Onsager's bound for 62 line charges in an anisotropic harmonic trap

62 classical line charges (or point vortices) move in a plane: 50 of kind A (charge q = 1) and 12 of kind B (charge q = 3). A pair at distance r has the energy −qq′ ln r, and the trap gives each particle q(2x² + 3y²)/2. Enclose the lowest energy E₀.

Bounds are rounded outwards (lower ones down, upper ones up). Gaps come from the printed bounds.

Onsager's idea is to smear each charge over a disc of radius a. By Newton's theorem that can only lower the repulsions, and it adds the self-energy q²(1/8 − ½ ln a). The result is a charged fluid, whose energy is convex in its density, so it can't lie below the fluid's equilibrium.

The fluid. A uniform ellipse with charge Q = 86 and semi-axes X, Y has the inner field 2Q(x/X, y/Y)/(X + Y). To cancel the trap it needs X(X + Y) = 86 and Y(X + Y) = 172/3. So (X + Y)² = 430/3, X = 7.1833 and Y = 4.7889. Its energy is Q²[3/8 − ½ ln((X + Y)/2)] = 7396[3/8 − ¼ ln(215/6)] = −3843.8465.

Smearing also raises a particle's trap energy by (5/8)qa². The two costs are least at a² = (2/5)q, when the disc has the fluid's density, and then total q²(3/8 − ½ ln a). The table uses the unrounded a.
kind | a | cost each | cost in all
A | 0.6325 | 0.604073 | 30.2037
B | 1.0954 | 2.964776 | 35.5773
Subtracting 65.7810 gives E₀ ≥ −3909.628.

The best of 300 numerical descents gives −3909.628 ≤ E₀ ≤ −3909.244. Smearing adds 15.80 to each of its second moments Σqx², which the table compares with the fluid's.
axis | fluid's edge | farthest particle | fluid's moment | crystal's | smeared crystal's
x | 7.18 | 6.69 | 1109 | 1094 | 1110
y | 4.79 | 4.27 | 493.1 | 477.2 | 493.0

Overlapping discs account for 12.1% of the gap (uncertified, from unrounded values): 67 AA pairs within 1.26, the closest at 1.05 (6.1%); 50 AB pairs within 1.73, the closest at 1.53 (5.1%) and 8 BB pairs within 2.19, the closest at 2.03 (0.9%). The rest is the smeared crystal's energy above the fluid's. Relative to Σq² = 158, the gap is 0.24%. Other shapes, each at its best size, do no better:
smearing | lower bound | gap
hollow rings | −3917.26 | 5.1%
Gaussian clouds | −3912.68 | 2.2%
discs of one radius, 0.857 | −3915.27 | 3.8%